Raising a 2-RDM bound without knowing the answer: 5 electrons in 5 orbitals of the vinoxy radical with the three bonds at C1 each 32° out of plane

The vinoxy radical (C₂H₃O, SMILES [CH2]C=O, with its heavy atoms numbered from the left), with the three bonds at C1 each 32° out of plane. Bond lengths in Å: C2–O 1.23; C1–H4 1.08. We keep 5 electrons in 5 localized ROHF/cc-pVDZ orbitals of the doublet, and freeze the other 18. Filled in the mean field: 1 = σ(C1–H4), 2 = π(C2–O). Half filled: 3 = sp(C1). Empty: 4 = π*(C2–O), 5 = σ*(C1–H4).

H = Σ h_pq E_pq + ½ Σ (pq|rs)(E_pq E_rs − δ_qr E_ps), where E_pq = a_p†a_q + b_p†b_q, and a and b annihilate up and down electrons. Our bounds are for this finite model, defined by these rounded integrals, with h_pq = h_qp, (pq|rs) = (qp|rs) = (rs|pq) and all others zero. Repulsion integrals under 6 were replaced by their mean field. All energies are in millihartree.
h11 = −2317, h22 = −1846, h33 = −1857, h44 = −1490, h55 = −1434, h12 = 27, h13 = 4, h14 = −16, h15 = −108, h23 = −63, h24 = −5, h25 = −13, h34 = −2, h35 = −45, h45 = 39
(11|11) = 690, (11|22) = 254, (11|33) = 442, (11|44) = 286, (11|55) = 627, (22|22) = 561, (22|33) = 265, (22|44) = 508, (22|55) = 248, (33|33) = 569, (33|44) = 308, (33|55) = 444, (44|44) = 546, (44|55) = 282, (55|55) = 624
(13|13) = 31, (15|15) = 150, (23|23) = 30, (24|24) = 143, (34|34) = 35, (35|35) = 32
(11|13) = −9, (11|14) = 29, (11|23) = 40, (11|24) = 25, (11|25) = 7, (11|34) = −43, (11|35) = 36, (22|13) = −12, (22|14) = −13, (22|15) = 8, (22|23) = −64, (22|24) = −74, (22|34) = 64, (33|13) = 29, (33|15) = 101, (33|23) = 52, (33|24) = 18, (33|34) = −72, (33|35) = −10, (33|45) = 10, (44|12) = −7, (44|13) = −12, (44|14) = −13, (44|15) = 25, (44|23) = −28, (44|24) = 20, (44|34) = 46, (44|35) = −10, (55|13) = −13, (55|14) = 25, (55|15) = −10, (55|23) = 40, (55|24) = 24, (55|34) = −46, (55|35) = 25
(12|13) = 6, (12|24) = −7, (13|14) = −6, (13|15) = 27, (13|34) = −11, (13|35) = 16, (15|23) = 16, (15|24) = 8, (15|34) = −22, (15|35) = −18, (15|45) = 13, (23|24) = 45, (23|34) = −25, (24|34) = −21, (24|35) = −6, (35|45) = −7

We want a good lower bound on the energy E of the lowest doublet, and will compare with a trial state only at the end. The variational 2-RDM (two-electron reduced density matrix) lower bound, or bootstrap, is a semidefinite program. Its unknowns are the one- and two-body moments (expectation values), and it minimizes ⟨H⟩ under conditions that the true state meets. The moments that it finds, the minimizer, need not be those of any state. They can be taken real, and averaged over spin rotations. For an open shell, averaging over rotations makes the program smaller but the bound weaker. We start with the sum rules ⟨N⟩ = 5, ⟨E_pq N⟩ = 5⟨E_pq⟩ and ⟨S²⟩ = ¾, and with ⟨O†O⟩ ≥ 0 for every O that removes two electrons (the P condition), adds two (Q) or moves one (G). At each step we try further conditions, going on to larger ones, up to a limit, if none gains much. We shortlist them by their results, and from that list keep the cheapest that gains at least nine tenths as much as the best.

For orbital 1, say, α1 = a1†a1, β1 = b1†b1, α1′ = 1 − α1, n1 = E11, m1 = 2 − n1, q1 = n1 − 1, S1 is its spin, and s1 and d1 project on single and double occupation. Numbers are computed in floating point unless they are called proved. Proved bounds are rounded outwards. Unproved energies and gains can be off by 1 in their last digit, as we round them so that they add up. Working uses the printed numbers, an expectation value given without working uses the unrounded moments, and a 0 may be a small number rounded.

Step 1. P, Q and G give −6615.061. We show a few of the moments, rounded, in units of 10⁻⁴.
moment | meaning | minimizer
m2 | holes in π(C2–O) | 910
n4 | electrons in π*(C2–O) | 822
m1 | holes in σ(C1–H4) | 229
m2n4 | holes in π(C2–O) times electrons in π*(C2–O) | 1495
m1n5 | holes in σ(C1–H4) times electrons in σ*(C1–H4) | 428
m1n4 | holes in σ(C1–H4) times electrons in π*(C2–O) | 178
S3·S4 | spin correlation of sp(C1) and π*(C2–O) | −125
S2·S3 | spin correlation of π(C2–O) and sp(C1) | 33
S2·S4 | spin correlation of π(C2–O) and π*(C2–O) | 14
E42² | a pair from π(C2–O) to π*(C2–O) | −3399
E51² | a pair from σ(C1–H4) to σ*(C1–H4) | −1884
E32 | an electron from π(C2–O) to sp(C1) | 896

Erdahl's T1 condition is ⟨O†O + OO†⟩ ≥ 0 for any sum O of products of three annihilators. The three-body terms cancel. T2 is like T1, but for products of a creator followed by two annihilators. The negative eigenvalues of the whole T1 matrix, over spin orbitals, add up to −1117 in those units, with most weight on products of the orbitals 234 (22%), 135 (14%), 145 (11%) and 125 (8%). Those of T2 add up to −4663, led by 4†34 (8%), 3†24 (6%), 4†24 (6%) and 3†15 (6%).

To find the numbered tests, we scan thousands of simple inequalities at the minimizer, and pick a few that it breaks, favouring short ones with a large estimated gain.

(1) X = β3 + β4 − α2′ takes integer values, so X(X − 1) ≥ 0.
⟨½X(X − 1)⟩ = ⟨α2′ − α2′β3 − α2′β4 + β3β4⟩ = 455 − 265 − 378 + 162 = −26, which is impossible.

(2) While π(C2–O) holds one electron, the other orbitals have spin 0 or 1, to make ½ in all. Then S2·S = ½(S² + S2² − (S − S2)²) is ¾ or −¼. So S2·S ≤ ¾ s2.
⟨S2·S⟩ = ⟨¾ s2 + S1·S2 + S2·S3 + S2·S4 + S2·S5⟩ = ¾(207) + 2 + 33 + 14 + (−4) ≈ 200
⟨¾ s2 − S2·S⟩ = ¾(207) − 200 ≈ −45, which is impossible.

(3) The spin of sp(C1) can couple to π*(C2–O) only while that holds one electron, and S3·S4 is −¾ in a singlet and ¼ in a triplet. So S3·S4 ≥ −¾ s4.
⟨¾ s4 + S3·S4⟩ = ¾(137) + (−125) = −22.25, which is impossible.

T2′ extends T2 by letting each of its two squares add its own single annihilators, on any of the same orbitals, to O. Braces limit O to some orbitals. Three sets in braces give the orbitals for each of O's three factors. We can ask that a few orbitals have a positive reduced density matrix, with only the electron numbers and spins that the other orbitals can complete. Its higher moments are new unknowns, shared with any other condition on those orbitals.
A condition's cost is its number of Lagrange multipliers: one for an equation or inequality, and r(r + 1)/2 for each spin block with r rows, which makes 1000 for P, Q and G. Its least eigenvalue is that of its matrix at the current minimizer, in the moments' units, with a row for each distinct product of operators. Its gain is the rise in the bound when we add it and solve again. A density matrix has a row for each allowed state. Higher moments are chosen to make the least eigenvalue as large as possible, even where kept conditions share them.
To search for good orbitals for a type of condition, we estimate the gains of many choices, solve with up to three of the most promising, and list the best. Other candidates may just take the orbitals of a numbered test. In all we solve with 14 conditions, and list 8.
condition | cost | least eigenvalue | gain
(3) alone | 1 | – | 0.015
(2) alone | 1 | – | 0.078
(1) alone | 1 | – | 0.089
(2) for every choice of orbitals | 5 | – | 0.080
density matrix of {3,4} | 15 | −6.1 | 0.070
T1 on {2,3,4} | 37 | −80 | 0.776
T2 on {1,5}†{3}{1,5} | 46 | −35 | 0.345
T2′ on {5}†{3}{1,5} | 58 | −22 | 0.093
We keep T1 on {2,3,4}, and the bound rises to −6614.285.

Step 2. From here on we mostly pick moments that have changed a lot, or that a test below depends on.
moment | meaning | last minimizer | minimizer
d4 | π*(C2–O) doubly occupied | 343 | 294
m1q3 | holes in σ(C1–H4) times excess electrons in sp(C1) | −6 | 2
S2·S3 | spin correlation of π(C2–O) and sp(C1) | 33 | −27
E31E43 | electrons from σ(C1–H4) to sp(C1) and from sp(C1) to π*(C2–O) | 687 | 774
E32E42 | electrons from π(C2–O) to sp(C1) and from π(C2–O) to π*(C2–O) | −603 | −664

The negative eigenvalues of T1 add up to −851, led by 135 (19%), 234 (16%), 145 (16%) and 125 (7%). Those of T2 add up to −3372, led by 1†13 (7%), 3†15 (7%), 4†15 (5%) and 4†34 (5%).

(4) This tests the amplitude for moving an electron from σ(C1–H4) to π*(C2–O) with the T1 operators u = a1b3a5, v = a1b1a3 and w = a3b4a5, writing (u,v) for ⟨u†v + vu†⟩.
(u,u) = ⟨α1β3α5 + α1′β3′α5′⟩ = ⟨α1′ − α1′β3 − α1′α5 + β3α5⟩ = 116 − 55 − 107 + 54 = 8
(v,v) = ⟨α1β1α3 + α1′β1′α3′⟩ = ⟨α3 + α1′β1′ − α1′α3 − β1′α3⟩ = 5051 + 107 − 62 − 55 = 5041
(w,w) = ⟨α3β4α5 + α3′β4′α5′⟩ = ⟨1 − α3 − β4 − α5 + α3β4 + α3α5 + β4α5⟩ = 10000 − 5051 − 397 − 109 + 247 + 52 + 37 = 4779
(u,v) = ⟨a5†b3†b1a3⟩ = −245
(u,w) = ⟨a3†b4†b3a1⟩ = 262
(v,w) = ⟨−a5†b4†b1a1⟩ = 4
For O = 19u + v − w, (O,O) = 361(8) + 5041 + 4779 + 38(−245) − 38(262) − 2(4) = −6566, which is impossible.

We solve with 21 conditions, and list 9.
condition | cost | least eigenvalue | gain
(4) with any coefficients | 6 | −18 | 0.280
T1 on {1,3,5} | 37 | −27 | 0.312
T2 on {1,2} | 39 | −8.0 | 0.012
T2 on {1,5}†{3}{1,5} | 46 | −32 | 0.283
T2 on {1,4}†{3}{1,4,5} | 99 | −42 | 0.344
T2′ on {1,5}†{3}{1,5} | 115 | −36 | 0.351
T1 on {1,3,4,5} | 220 | −50 | 1.489
T1 on {1,3}{1,5}{1,2,4,5} | 238 | −52 | 1.702
T2 on {1,2,5}†{1,3}{3,5} | 276 | −46 | 0.696
We keep T1 on {1,3}{1,5}{1,2,4,5}, and the bound rises to −6612.583.

Step 3.
moment | meaning | last minimizer | minimizer
d5 | σ*(C1–H4) doubly occupied | 103 | 84
m2 | holes in π(C2–O) | 881 | 872
m1n5 | holes in σ(C1–H4) times electrons in σ*(C1–H4) | 424 | 371
E41n4 | an electron from σ(C1–H4) to π*(C2–O), times electrons in π*(C2–O) | 17 | 36
E32E42 | electrons from π(C2–O) to sp(C1) and from π(C2–O) to π*(C2–O) | −664 | −699

The negative eigenvalues of T1 add up to −509, led by 234 (17%), 145 (14%), 124 (11%) and 135 (8%). Those of T2 add up to −2030, led by 4†34 (6%), 3†24 (6%), 4†24 (6%) and 2†23 (5%).

(5) This tests the amplitude for moving an electron from π(C2–O) to π*(C2–O) with the T1 operators u = a2b2a4, v = a2a4b4, w = a1a2b4 and x = b1a2a4.
(u,u) = ⟨α2β2α4 + α2′β2′α4′⟩ = ⟨α4 + α2′β2′ − α2′α4 − β2′α4⟩ = 35
(v,v) = ⟨α2α4β4 + α2′α4′β4′⟩ = ⟨α2′ − α2′α4 − α2′β4 + α4β4⟩ = 30
(w,w) = ⟨α1α2β4 + α1′α2′β4′⟩ = ⟨β4 + α1′α2′ − α1′β4 − α2′β4⟩ = 38
(x,x) = ⟨β1α2α4 + β1′α2′α4′⟩ = ⟨α4 + β1′α2′ − β1′α4 − α2′α4⟩ = 50
(u,v) = ⟨b4†b2α2′ − b4†b2α4⟩ = −28
(u,w) = ⟨a4†b2†b4a1⟩ = −9
(u,x) = ⟨b2†b1α2′ − b2†b1α4⟩ = 17
(v,w) = ⟨a4†a1α2′ − a4†a1β4⟩ = −22
(v,x) = ⟨−b4†b1α2′ + b4†b1α4⟩ = 25
(w,x) = ⟨−a1†b4†b1a4⟩ = 0
For O = 2u + 2v + w − x, (O,O) = 4(35) + 4(30) + 38 + 50 + 8(−28) + 4(−9) − 4(17) + 4(−22) − 4(25) − 2(0) = −168, which is impossible.

Doublet or quartet limits O to that spin. Three-positivity is ⟨O†O⟩ ≥ 0 for every O with terms of degree one and three, with the three-body moments as new unknowns.
We solve with 20 conditions, and list 10.
condition | cost | least eigenvalue | gain
(5) with any coefficients | 10 | −18 | 0.081
(5) for every choice of orbitals | 60 | – | 0.069
T1 on {1,2,3,4} | 220 | −51 | 0.352
density matrices of {1,2,4}, {1,3,5}, {2,3,4} and {3,4,5} | 412 | −1.9 | 0.552
T2 on {2,3,4} | 423 | −10 | 0.146
T2′ on {1,2,3,4,5}†{3}{2,4} | 520 | −12 | 0.169
T2 on {1,2,3,4}†{2,4}{2,3,4} | 606 | −36 | 0.282
all of T1 | 875 | −62 | 0.966
three-positivity on {2,3,4} | 1094 | −17 | 0.185
quartet T2 | 1275 | −33 | 0.528
We keep all of T1, and the bound rises to −6611.617.

Step 4.
moment | meaning | last minimizer | minimizer
m1n4 | holes in σ(C1–H4) times electrons in π*(C2–O) | 180 | 67
m2n5 | holes in π(C2–O) times electrons in σ*(C1–H4) | 171 | 81
n4n5 | electrons in π*(C2–O) times electrons in σ*(C1–H4) | 160 | 54
E43 | an electron from sp(C1) to π*(C2–O) | 396 | 384
E51E34 | electrons from σ(C1–H4) to σ*(C1–H4) and from π*(C2–O) to sp(C1) | −113 | −93

The negative eigenvalues of T2 add up to −133, led by 4†34 (13%), 3†24 (11%), 5†15 (8%) and 4†24 (8%).

We solve with 16 conditions, and list 8.
condition | cost | least eigenvalue | gain
density matrices of {1,2,4}, {1,3,5}, {2,3,4} and {3,4,5} | 412 | −0.29 | 0.122
density matrices of {1,2,3}, {1,2,4}, {1,2,5} and {1,3,4} | 412 | −0.15 | 0.013
T2 on {1,2,3} | 423 | 8.6 | 0.000
three-positivity on {1,2,5} | 1094 | −1.4 | 0.002
quartet T2 | 1275 | −3.9 | 0.056
T2′ on {3,4,5}†{1,2,3}{1,2,3,4} | 1711 | −11 | 0.199
T2 on {2,3,4,5}†{2,3,4}{3,4,5} | 1896 | −1.8 | 0.006
T2 on {2,3,4,5}†{3,4,5}{1,2,3,4,5} | 4236 | −3.2 | 0.022
We keep T2′ on {3,4,5}†{1,2,3}{1,2,3,4}, and the bound rises to −6611.418.

We stop here, as the conditions' gains have become small next to their total so far.

How much is still missing? The bound has risen by 3.643, while the sum of T2's negative eigenvalues, in units of 10⁻⁴, has gone from −4663 to −66. But that sum can't see what T2 itself misses, so a small one doesn't mean a small gap. To know, we need an upper bound.
A configuration lists the number of electrons in each orbital. The upper bound comes from a trial state, here the lowest doublet eigenvector, at −6611.072. Its main configurations, with their weights rounded down, are 22100 93.6%, 20120 2.7%, 21110 1.4%, 02102 0.74%, 20210 0.50%, 21200 0.49%. So the gap was 3.989 and is now 0.346, with 91% of it closed.

These four additions cost 2861. Leaving out each addition in turn would lose 0.000, 0.000, 0.368 and 0.199. So T1 on {1,3}{1,5}{1,2,4,5}, for one, could now be dropped. For comparison, P, Q and G would leave 0.545 with all of T1 at a cost of 875, or 0.063 with all of T2′ at a cost of 10455.

For the member of the multiplet with Sz = S, which S₊ annihilates, instead of the average over rotations, P, Q and G alone would cost 2795 and leave an energy gap of 0.786.

For the conditions that we kept, the Lagrange multipliers write H as a constant plus terms with nonnegative expectation values (a sum-of-squares certificate, too long to print). Rounding them and the trial state, checking in exact arithmetic and rounding the result outwards proves −6611.419 ≤ E ≤ −6611.071.
Evaluating the certificate in the trial state shows where the remaining gap is, rounded so as to add up: 0.025 in P, 0.011 in Q, 0.099 in G, 0.145 in all of T1 and 0.066 in T2′ on {3,4,5}†{1,2,3}{1,2,3,4}. The other conditions have under 0.001 each.